Ground-state bootstrap of two planar rotors with chiral coupling

The angles φⱼ have period 2π, and nⱼ = −i ∂/∂φⱼ has no cut-off. H = n₁² + n₂² + V, with
  V = −2 cos φ₁ − 2 cos φ₂ + 6 sin(φ₁ − φ₂).
Bound the ground energy E₀ on both sides.

Bounds, including derived ones, are rounded outwards (lower ones down, upper ones up). Gaps and growth factors come from the printed numbers.

The ground state is invariant under (φ₁, φ₂) → (−φ₂, −φ₁). For an angle θ, write i[H, θ] = 2κm with [θ, m] = i, and V′ = i[m, V]. The stationarity of m sin tθ is the recursion 2κt⟨m cos tθ m⟩ = ⟨V′ sin tθ⟩ − ½κt³⟨cos tθ⟩. For instance, at t = 1:
  θ = φ₁: κ = 1, m = n₁, V′ = 2 sin φ₁ + 6 cos(φ₁ − φ₂)
    ⟨m cos θ m⟩ = 0.5 − 0.25⟨cos φ₁⟩ + 1.5⟨sin φ₂⟩ − 0.5⟨cos 2φ₁⟩ + 1.5⟨sin(2φ₁ − φ₂)⟩
  θ = φ₁ − φ₂: κ = 2, m = 0.5n₁ − 0.5n₂, V′ = sin φ₁ − sin φ₂ + 6 cos(φ₁ − φ₂)
    ⟨m cos θ m⟩ = 0.125⟨cos φ₁⟩ + 0.125⟨cos φ₂⟩ − 0.25⟨cos(φ₁ − φ₂)⟩ − 0.125⟨cos(2φ₁ − φ₂)⟩ − 0.125⟨cos(φ₁ − 2φ₂)⟩ + 0.75⟨sin(2φ₁ − 2φ₂)⟩

For a real periodic F, H is the local energy ε = (H exp F)/exp F plus a positive form in the operators ∂ⱼ − ∂ⱼF. Take
  F = 0.4 cos φ₁ + 0.4 cos φ₂ − sin(φ₁ − φ₂)
  ∂₁F = −0.4 sin φ₁ − cos(φ₁ − φ₂)
  ∂₂F = −0.4 sin φ₂ + cos(φ₁ − φ₂)
  ε = −1.16 − 1.6 cos φ₁ + 0.4 sin φ₁ − 1.6 cos φ₂ − 0.4 sin φ₂ + 0.08 cos 2φ₁ + 4 sin(φ₁ − φ₂) + 0.08 cos 2φ₂ − 0.4 sin(2φ₁ − φ₂) − 0.4 sin(φ₁ − 2φ₂) − cos(2φ₁ − 2φ₂)
A sum of squares proves ε ≥ −6.51, so E₀ ≥ −6.51. With more harmonics,
  F = 0.68 cos φ₁ − 0.29 sin φ₁ + 0.76 cos φ₂ + 0.32 sin φ₂ − 1.08 sin(φ₁ − φ₂) + 0.02 sin(φ₁ − 2φ₂) + 0.05 cos(2φ₁ − 2φ₂)
  ε = −1.79065 − 1.6656 cos φ₁ + 0.5368 sin φ₁ − 1.4884 cos φ₂ − 0.4144 sin φ₂ + 0.18915 cos 2φ₁ − 0.1972 sin 2φ₁ + 0.0128 cos(φ₁ − φ₂) + 3.5936 sin(φ₁ − φ₂) + 0.2434 cos 2φ₂ + 0.2568 sin 2φ₂ − 0.3892 cos(2φ₁ − φ₂) − 0.7664 sin(2φ₁ − φ₂) − 0.4136 cos(φ₁ − 2φ₂) − 0.7498 sin(φ₁ − 2φ₂) − 0.7606 cos(2φ₁ − 2φ₂) + 0.0136 sin(2φ₁ − 2φ₂) + 0.0128 cos(φ₁ − 3φ₂) + 0.0304 sin(φ₁ − 3φ₂) + 0.068 cos(3φ₁ − 2φ₂) − 0.029 sin(3φ₁ − 2φ₂) + 0.1408 cos(2φ₁ − 3φ₂) − 0.032 sin(2φ₁ − 3φ₂) − 0.216 sin(3φ₁ − 3φ₂) − 0.001 cos(2φ₁ − 4φ₂) + 0.006 sin(3φ₁ − 4φ₂) + 0.01 cos(4φ₁ − 4φ₂)
Now ε ≥ −5.93, so E₀ ≥ −5.93.

At level L, an operator O combines products of up to L of V's exponentials, and of up to L − 1 with one nⱼ. Every state has ⟨O†O⟩ ≥ 0, and the ground state is stationary and has ⟨O†[H, O]⟩ ≥ 0 too. The least and greatest ⟨H⟩ that they allow bound E₀, by exactly checked semidefinite duals. The gap is from the lower bound to the best trial energy, relative to the zero-point energy, E₀ − min V ≈ 3.28.

L | operators | lower, from ⟨O†O⟩ alone | lower | upper | gap | seconds
1 | 9 | −5.96 | −5.92 | none | 0.068 | 0.08
2 | 33 | −5.709 | −5.6995 | −5.26 | 6.4×10⁻⁴ | 0.4
3 | 75 | −5.6988 | −5.697454 | −5.681 | 1.4×10⁻⁵ | 5

Trial states give E₀ ≤ −5.36 (a product state) and E₀ ≤ −5.697408 (all |nⱼ| ≤ 15). With constraints left out at level 2:

restriction | lower | distance from the best trial energy grows by
no exponential multiplies an nⱼ | −5.741 | ×21
only multiples of one term's angle | −5.7010 | ×1.7
⟨O†[H, O]⟩ ≥ 0 only at level 1, stationarity kept | −5.7068 | ×4.5
no product of two exponentials | −5.711 | ×6.5
no new operator uses φ₁ or φ₂ | −5.754 | ×27

The constraints bound other means too. The last two columns are uncertified.

mean of | certified at level 2, with ⟨H⟩ ≤ the trial energy | an optimum of ⟨O†O⟩ ≥ 0 at level 1 | product state
sin(φ₁ − φ₂) | [−0.7877, −0.7863] | −0.79 | −0.72
cos φ₁ | [0.6288, 0.6307] | 0.63 | 0.68
n₁² | [0.7697, 0.7751] | 0.65 | 0.84
n₁n₂ | [−0.3813, −0.3773] | −0.33 | 0 within 10⁻⁴
cos(φ₁ − φ₂) | [0.16808, 0.16867] | 0.17 | 0.18

O = −0.9 cos φ₁ − sin φ₁ + 0.9 cos φ₂ − sin φ₂ has zero mean, ⟨O[H, O]⟩ ≤ 2.582 and ⟨O²⟩ ≥ 1.523, so E₁ − E₀ ≤ 1.696 (diagonalization gives 1.562). The harmonic approximation min V + ½Σω, with min V ≈ −8.977 and ω ≈ 1.76, 5.16, gives −5.517, which is provably too high.